The best order of 9 unequal parallel dipoles in a linear harmonic trap

9 classical particles move on the x axis: 7 of kind A (moment q = 1, trap energy 0.5x²) and 2 of kind B (moment q = 3, trap energy 1.5x² − 0.3x). A pair at distance r adds qq′/r³. Find the order in the ground state, and enclose its energy E₀.

Bounds, including the cost of other orders, are rounded outwards (lower ones down, upper ones up), and the closest rival's energy down and its slack up. Percentages come from the printed bounds.

In a fixed order each pair energy is convex in x′ − x, so it lies above its tangent at trial positions, a constant force 3qq′/r⁴. The particles then decouple. With G the net force on one from the others and the linear term, minimizing kx²/2 − Gx, where k = q, gives E ≥ E_trial − Σ (kx − G)²/(2k) for that whole order. Take AAAABBAAA at −3.91, −2.95, −2.1, −1.3, −0.29, 0.98, 2.03, 2.89, 3.86. For each later particle, a row gives the distance, the pair energy and the force on that particle.
A₁ | 0.96, 1.13, 3.532 | 1.81, 0.169, 0.28 | 2.61, 0.056, 0.065 | 3.62, 0.063, 0.052 | 4.89, 0.026, 0.016 | 5.94, 0.005, 0.002 | 6.8, 0.003, 0.001 | 7.77, 0.002, 0.001
A₂ | 0.85, 1.628, 5.747 | 1.65, 0.223, 0.405 | 2.66, 0.159, 0.18 | 3.93, 0.049, 0.038 | 4.98, 0.008, 0.005 | 5.84, 0.005, 0.003 | 6.81, 0.003, 0.001
A₃ | 0.8, 1.953, 7.324 | 1.81, 0.506, 0.839 | 3.08, 0.103, 0.1 | 4.13, 0.014, 0.01 | 4.99, 0.008, 0.005 | 5.96, 0.005, 0.002
A₄ | 1.01, 2.912, 8.649 | 2.28, 0.253, 0.333 | 3.33, 0.027, 0.024 | 4.19, 0.014, 0.01 | 5.16, 0.007, 0.004
B₅ | 1.27, 4.394, 10.379 | 2.32, 0.24, 0.311 | 3.18, 0.093, 0.088 | 4.15, 0.042, 0.03
B₆ | 1.05, 2.592, 7.404 | 1.91, 0.431, 0.676 | 2.88, 0.126, 0.131
A₇ | 0.86, 1.572, 5.484 | 1.83, 0.163, 0.267
A₈ | 0.97, 1.096, 3.389
particle | G | kx | slack
A₁ | −3.949 | −3.91 | 0.00076
A₂ | −2.847 | −2.95 | 0.0053
A₃ | −2.253 | −2.1 | 0.012
A₄ | −1.226 | −1.3 | 0.0027
B₅ | −0.788 | −0.87 | 0.0011
B₆ | 2.955 | 2.94 | 3.8×10⁻⁵
A₇ | 2.005 | 2.03 | 0.00031
A₈ | 2.878 | 2.89 | 7.2×10⁻⁵
A₉ | 3.825 | 3.86 | 0.00061
The rows' pair energies sum to 1.454 + 2.075 + 2.589 + 3.213 + 4.769 + 3.149 + 1.735 + 1.096, and the trap adds 30.091. The minimum for AAAABBAAA is therefore in [50.148, 50.171].

trial for AAAABBAAA | lower | upper | gap/E₀
equal spacing 1 from −4.1, matched to the equilibrium | −71 | 54 | 249%
equilibrium rounded to 0.1 | 41.8 | 50.4 | 17%
equilibrium rounded to 0.01 | 50.148 | 50.171 | 0.046%
equilibrium rounded to 0.001 | 50.1693 | 50.1706 | 0.0026%

The closest rival, AAABBAAAA, taken at −3.77, −2.8, −1.94, −0.88, 0.39, 1.39, 2.19, 3.03, 3.99, has the unbalanced forces −0.054, −0.063, 0.216, −0.013, −0.165, 0.183, −0.201, 0.111, −0.032, so it can't go below its energy less its slack, 50.527 − 0.075 = 50.452. Certifying all 36 orders at their equilibria, in interval arithmetic, took 0.08 s. The table has the lowest 14 and the highest two.
rank | order | spacings | E, at least
1 | AAAABBAAA | 0.96, 0.85, 0.80, 1.01, 1.27, 1.05, 0.86, 0.97 | 50.1705
2 | AAABBAAAA | 0.97, 0.86, 1.06, 1.27, 1.00, 0.80, 0.84, 0.96 | 50.526
3 | AAABABAAA | 0.97, 0.86, 1.05, 0.99, 0.99, 1.04, 0.86, 0.97 | 50.550
4 | AAAABABAA | 0.96, 0.84, 0.80, 1.00, 0.99, 1.00, 1.12, 0.98 | 50.804
5 | AAAAABBAA | 0.95, 0.84, 0.79, 0.77, 0.98, 1.28, 1.13, 0.99 | 50.989
6 | AABABAAAA | 0.99, 1.13, 1.00, 0.99, 1.00, 0.79, 0.84, 0.96 | 51.52
7 | AAABAABAA | 0.97, 0.86, 1.04, 0.97, 0.75, 0.99, 1.11, 0.98 | 51.58
8 | AABAABAAA | 0.98, 1.12, 0.98, 0.75, 0.97, 1.04, 0.85, 0.96 | 51.95
9 | AABBAAAAA | 0.99, 1.14, 1.28, 0.97, 0.76, 0.78, 0.83, 0.95 | 52.06
10 | AAAAABABA | 0.95, 0.84, 0.78, 0.76, 0.98, 1.00, 1.03, 1.28 | 52.31
11 | AAAABAABA | 0.96, 0.84, 0.80, 1.00, 0.97, 0.76, 1.01, 1.27 | 52.52
12 | AAAAAABBA | 0.95, 0.83, 0.78, 0.75, 0.75, 0.97, 1.31, 1.29 | 53.03
13 | AABAAABAA | 0.98, 1.12, 0.97, 0.74, 0.74, 0.98, 1.11, 0.98 | 53.11
14 | AAABAAABA | 0.96, 0.85, 1.04, 0.96, 0.74, 0.75, 1.00, 1.27 | 53.43
35 | BAAAAAABA | 1.02, 0.75, 0.72, 0.72, 0.72, 0.73, 0.99, 1.26 | 60.60
36 | BAAAAAAAB | 1.02, 0.75, 0.72, 0.71, 0.71, 0.72, 0.75, 1.03 | 63.47
The first equilibrium's energy is at most 50.1706. So 50.1705 ≤ E₀ ≤ 50.1706, and the ground state is AAAABBAAA. Any other order costs at least 0.35 more, about 0.70% of E₀.